Gap of an XYZ ferromagnet at its factorizing field on the Lieb lattice

Spins ½ sit on the Lieb lattice (each corner site has 4 neighbours; each edge site has 2 neighbours). H sums a term h over the bonds: P + 3Q, where P projects on 3|↑↑⟩ − 4|↓↓⟩ and Q on the singlet. Bound the least nonzero level Δ in the limit of large tori.

All bounds are rounded outwards (lower ones down, upper ones up). The percentage width comes from the printed bounds.

In Pauli matrices, h = 1 − (99/100)XX′ − (51/100)YY′ − (1/2)ZZ′ − (7/100)(Z + Z′). The two uniform products of |↑⟩ ± (√3/2)|↓⟩ have zero energy, and overlap by 1/7 per site.

Upper bounds. Call one ground state's spin 0 and the orthogonal spin 1. Then h gives 01 the energy 99/50 and 11 the energy 1/25, with amplitude −51/50 for 01 ↔ 10 and −2√3/25 for 01 ↔ 11. Waves of a few flips become orthogonal to both ground states on large tori. One flip spread evenly over all sites costs 8/3 × 24/25 = 64/25. The normalized uniform waves of one flip on corner sites, one flip on edge sites and two on bonds have the matrix [[198/25,−51√2/25,−4√3/25], [−51√2/25,99/25,−2√6/25], [−4√3/25,−2√6/25,199/25]], whose lowest level gives Δ ≤ 2.43. The best one-flip Bloch wave found gives Δ ≤ 2.45. Bloch waves of all configurations within 1, 2 moves of one flip (7, 23 per cell, 0.04 s) give 2.43, 2.42, and 99.4% of the best one's weight is on single flips. Allowing up to 5 moves gains nothing in the first 3 digits.

Lower bounds come from H² ≥ γH. In H², products of disjoint bonds are ≥ 0, and adjacent ones obey {h,h′} ≥ −c(h + h′), with c set by the worse parity sector of three spins:
on ↓↑↑, ↑↓↑, ↑↑↓, ↓↓↓: h + h′ = [[93,−75,0,−24], [−75,150,−75,0], [0,−75,93,−24], [−24,0,−24,64]]/50, {h,h′} = [[2700,−6975,6201,−2568], [−6975,11250,−6975,3600], [6201,−6975,2700,−2568], [−2568,3600,−2568,2048]]/2500, c = 0.7529 ≤ 0.753
Also h ≤ h² ≤ 3h. So each bond is left with γ = 1 − 4 × 0.753 ≈ −2.0, which proves nothing.

Knabe's argument squares the star of bonds at each site, which counts each adjacent pair once and each h² twice. The star of 4 at corner sites has gap ≥ 1.304 (a root of 2500x⁴ − 49300x³ + 311553x² − 675954x + 453816) and the star of 2 at edge sites has gap ≥ 1.079 (a root of 50x² − 293x + 258). Then each bond is left with γ = 1.304 + 1.079 − 3 ≈ −0.62, which proves nothing.
The octagons of bonds have gap ≥ 1.854. Square each instead, with weight 1/2 so that no product is overcounted, correct the count of h², and pay c for the adjacent pairs left over. Then each bond is left with γ = 1 × 1.854 − 2 × 0.753, and Δ ≥ 0.348.

A semidefinite program instead splits H² − γH, sharing out its nearby products and each P and Q among clusters so that every cluster's operator is ≥ 0:
clusters added | shapes so far | unknown weights | Δ ≥ | seconds
three connected sites | 2 | 4 | fails (≈ −0.40) | 0.01
a site with its neighbours and all their mutual bonds | 3 | 7 | 1.13 | 0.03
loops of 8 sites | 4 | 15 | 1.89 | 0.5
all connected sets of 4 | 6 | 27 | 1.89 | 0.6
all connected sets of 5 | 11 | 69 | 2.25 | 0.7
Without the products of disjoint bonds, the last row would give 1.13.

So 2.25 ≤ Δ ≤ 2.42, a width of 7.0% of the upper bound.